A particle in a convex heptagon

The vertices are A(0, 0), B(1, 0), C(5, 2), D(5, 3), E(4, 4), F(1, 3) and G(0, 2). Bound the lowest eigenvalue λ of the continuum −∇² with hard walls.

Bounds are rounded outwards (lower ones down, upper ones up), and mean energies are rounded up. Gaps and errors come from the printed bounds.

Each side has a linear function d that vanishes on it, and a point's distance from it is d/|∇d|.

side | function | length | value at (2, 2) | length/distance
AB | d₁ = y | 1 | 2 | 1/2
BC | d₂ = 2y + 1 − x | 2√5 | 3 | 10/3
CD | d₃ = 5 − x | 1 | 3 | 1/3
DE | d₄ = 8 − x − y | √2 | 4 | 1/2
EF | d₅ = x + 8 − 3y | √10 | 4 | 5/2
FG | d₆ = x + 2 − y | √2 | 2 | 1
GA | d₇ = x | 2 | 2 | 1

The area is S = 12.5, the perimeter P = 14.4628, and the last column adds up to Q = 9.1667. As 2d₂ + d₅ + d₆ = 12, the inradius is R ≤ 12/(2√5 + √10 + √2) ≤ 1.327. With j = 2.4048255… the first zero of J₀, the classical inequalities for convex regions give:

name | inequality | bound
Hersch | λ ≥ (π/2R)² | 1.401
Makai | λ ≥ (πP/4S)² | 0.8257
Faber–Krahn | λ ≥ πj²/S | 1.453
Pólya–Szegő | λ ≤ j²Q/2S | 2.121
Pólya | λ ≤ (πP/2S)² | 3.304

Next, |∇ψ|² = (1/10)(∂xψ − 3∂yψ)² + (1/10)(3∂xψ + ∂yψ)². The longest chords in these directions are (6/7)×(1, −3) (between F and (13/7, 3/7)) and (5/3)×(3, 1) (between D and (0, 4/3)). On a chord t×v, the squared derivative along v costs at least π²/t², so λ ≥ π²(49/360 + 9/250) ≥ 1.698.

Barta's bound is the infimum of −∇²φ/φ for a positive φ. With φ = d₁^0.2 d₂^0.8 d₃^0.5 d₄^0.5 d₅^0.8 d₆^0.1 d₇^0.9 that ratio is

0.16/d₁² + 0.8/d₂² + 0.25/d₃² + 0.5/d₄² + 1.6/d₅² + 0.18/d₆² + 0.09/d₇² − 0.64/(d₁d₂) + 0.2/(d₁d₄) + 0.96/(d₁d₅) + 0.04/(d₁d₆) − 0.8/(d₂d₃) + 0.8/(d₂d₄) + 8.96/(d₂d₅) + 0.48/(d₂d₆) + 1.44/(d₂d₇) − 0.5/(d₃d₄) + 0.8/(d₃d₅) + 0.1/(d₃d₆) + 0.9/(d₃d₇) − 1.6/(d₄d₅) + 0.9/(d₄d₇) − 0.64/(d₅d₆) − 1.44/(d₅d₇) − 0.18/(d₆d₇).

Exact Bernstein coefficients on 18 triangles show it to be at least 1.33. At (1.9, 2.1), where d = (2.1, 3.3, 3.1, 4, 3.6, 1.8, 1.9), it is 1.335. This bound is below Faber–Krahn's.

Crouzeix–Raviart elements prove λ₂ ≥ 3.13, so Temple's bound is mean − variance/(3.13 − mean). The trial states are d₁d₂d₃d₄d₅d₆d₇ times a polynomial. The mean energy and variance below belong to the polynomial that is best for Temple, and Rayleigh's upper bound has its own.

degree | terms | mean | variance | Temple | Rayleigh | gap/Rayleigh | time
0 | 1 | 2.084 | 1.60 | 0.554 | 2.084 | 73% | 8 ms
1 | 3 | 2.143 | 1.224 | 0.902 | 2.029 | 56% | 10 ms
2 | 6 | 2.122 | 0.962 | 1.167 | 1.982 | 41% | 10 ms
4 | 15 | 2.132 | 0.733 | 1.397 | 1.953 | 28% | 20 ms
6 | 28 | 2.156 | 0.591 | 1.549 | 1.946 | 20% | 30 ms
8 | 45 | 2.166 | 0.505 | 1.642 | 1.9432 | 16% | 50 ms

Lehmann–Goerisch with 856 quintic finite-element functions gives 1.941178 ≤ λ ≤ 1.941182. Measured from the latter, Temple's error at degree 8 is about 150 times Rayleigh's. At F, with 153.4°, ψ grows as r^1.17, but these polynomials as r².